Weighted Anderson clusters for a spin-½ Heisenberg strip with four sites, one square and two pentagons per cell

Each cell n ∈ ℤ has spins aₙ, bₙ, cₙ and dₙ of length ½ (ħ = 1), and

H = Σₙ [−aₙ·bₙ + 0.75 (aₙ·dₙ + bₙ·aₙ₊₁) − bₙ·cₙ − cₙ·dₙ − dₙ·bₙ₊₁].

Bound the ground-state energy per cell, e, by sharing each coupling among its copies in a finite cluster, equally and then optimally.

Gaps come from the printed, rounded bounds.

If the translates of K add up to H, then e is at least K's lowest level. All bounds are verified and rounded outwards. On the consecutive sites d₁, a₂, b₂, c₂, d₂, a₃ (written d₁…a₃), equal shares give

K = −a₂·b₂ + (3/4) (a₂·d₂ + b₂·a₃) − b₂·c₂ − c₂·d₂ − d₁·b₂.

The sectors of K begin at −1.347 for total spin 0 (5 multiplets), −1.568 for 1 (9), −1.167 for 2 (5) and −0.625 for 3 (1). So e ≥ −1.568.

On b₁…d₂, equal shares give

K = −a₂·b₂ + (3/4) (a₂·d₂ + b₁·a₂) − (1/2) (b₁·c₁ + b₂·c₂ + c₁·d₁ + c₂·d₂) − d₁·b₂.

The sectors of K begin at −1.309 for total spin ½ (14 multiplets), −1.352 for 3/2 (14), −1.434 for 5/2 (6) and −0.625 for 7/2 (1). So e ≥ −1.434.

The lowest multiplet has ⟨b₁·c₁⟩ = 0.183 and ⟨b₂·c₂⟩ = 0.222; ⟨c₁·d₁⟩ = 0.24 and ⟨c₂·d₂⟩ = 0.18. To first order, moving part of a negative coupling to a copy with a lower mean raises the level. Optimizing and rounding gives

K = −a₂·b₂ + 0.75 a₂·d₂ − 0.6 b₁·c₁ − 0.4 b₂·c₂ + 0.75 b₁·a₂ − 0.1 c₁·d₁ − 0.9 c₂·d₂ − d₁·b₂.

The sectors of K begin at −1.387 for total spin ½, −1.411 for 3/2, −1.4134 for 5/2 and −0.625 for 7/2. So e ≥ −1.414.

Matrix-product states of bond dimension χ give e ≤ −1.175 (χ = 2), −1.289 (χ = 4), −1.306 (χ = 8) and −1.307 (χ = 16 to 48). For 12 of the 30 clusters tried, picked by their results, the table has the lower bound with equal shares, that level's total spin, and the bound with optimized shares. A gap is the distance to −1.307 as a fraction of |e| ≈ 1.307.

cluster | spins | states | equal shares | total spin | gap | optimized | gap | time
a₁…b₂ | 6 | 64 | −1.569 | 1 | 20% | −1.562 | 20% | 0.01 s
b₁…d₂ | 7 | 128 | −1.434 | 5/2 | 9.7% | −1.414 | 8.2% | 0.02 s
a₁…d₂ | 8 | 256 | −1.468 | 2 | 12% | −1.401 | 7.2% | 0.04 s
a₁…a₃ | 9 | 512 | −1.424 | 3/2 | 9.0% | −1.385 | 6.0% | 0.07 s
b₁…b₃ | 9 | 512 | −1.464 | 5/2 | 12% | −1.382 | 5.7% | 0.07 s
c₁…c₃ | 9 | 512 | −1.645 | ½ | 26% | −1.517 | 16% | 0.04 s
d₁…d₃ | 9 | 512 | −1.420 | 5/2 | 8.6% | −1.368 | 4.7% | 0.05 s
a₁…b₃ | 10 | 1024 | −1.431 | 2 | 9.5% | −1.360 | 4.1% | 0.2 s
b₁…d₃ | 11 | 2048 | −1.376 | 7/2 | 5.3% | −1.349 | 3.2% | 0.2 s
a₁…d₃ | 12 | 4096 | −1.397 | 3 | 6.9% | −1.345 | 2.9% | 0.5 s
d₁…d₄ | 13 | 8192 | −1.385 | 7/2 | 6.0% | −1.341 | 2.6% | 1 s
a₁…b₄ | 14 | 16384 | −1.386 | 3 | 6.0% | −1.336 | 2.2% | 6 s

So −1.336 ≤ e ≤ −1.307. The lower bound comes from the row a₁…b₄, whose shares are listed below. Optimized, d₁…d₃ already beats the −1.376 of eleven spins with equal shares. The cluster c₁…c₃, which cuts a₁·d₁, b₁·c₁, b₁·a₂ on the left and a₃·d₃, b₃·a₄, c₃·d₃ on the right, leaves an optimized gap of 0.210, which is 3.4 times the 0.061 of d₁…d₃, which cuts a₁·d₁, b₁·a₂, c₁·d₁ on the left and b₃·a₄, d₃·b₄ on the right. On b₁…d₃ optimizing gains 0.027. With the rest kept equal, reweighting aₙ·bₙ, bₙ·cₙ, cₙ·dₙ and dₙ·bₙ₊₁ alone recovers 40% of the unrounded gain; aₙ·dₙ and bₙ·aₙ₊₁ alone, 16% (separate gains need not add up).

On a₁…b₄, the rounded shares below, listed from left to right, prove e ≥ −1.336. At the optimum, some state of the lowest level gives all copies of a term one mean. The means are uncertified.

term | copies' means at equal shares | new shares | common mean at the optimum | trial state
aₙ·bₙ | 0.07, 0.06, 0.08, 0.15 | −0.11, −0.45, −0.4, −0.04 | 0.098 | 0.080
aₙ·dₙ | −0.62, −0.38, −0.42 | 0.05, 0.33, 0.37 | −0.418 | −0.410
bₙ·cₙ | 0.16, 0.19, 0.16 | −0.25, −0.51, −0.24 | 0.173 | 0.182
bₙ·aₙ₊₁ | −0.53, −0.46, −0.58 | 0.24, 0.47, 0.04 | −0.473 | −0.460
cₙ·dₙ | 0.17, 0.19, 0.19 | −0.19, −0.49, −0.32 | 0.183 | 0.195
dₙ·bₙ₊₁ | 0.19, 0.18, 0.22 | −0.46, −0.33, −0.21 | 0.212 | 0.198

Periodic rings have the uncertified energies per cell −1.3970 for 2 cells (below [−1.336, −1.307]), −1.2858 for 3 (above) and −1.3170 for 4 (inside).

With coupling J on aₙ·bₙ, bₙ·cₙ, cₙ·dₙ and dₙ·bₙ₊₁, the cluster b₁…d₂ has these rounded best shares. The upper bounds use χ ≤ 16.

J | equal-share bound | shares of bₙ·cₙ | cₙ·dₙ | e ≥ | e ≤
−0.25 | −0.906 | −0.16, −0.09 | −0.04, −0.21 | −0.897 | −0.862
−0.5 | −1.074 | −0.35, −0.15 | −0.1, −0.4 | −1.059 | −0.998
−1.5 | −1.812 | −0.75, −0.75 | −0.25, −1.25 | −1.797 | −1.647
−2 | −2.199 | −1, −1 | −0.5, −1.5 | −2.190 | −2.005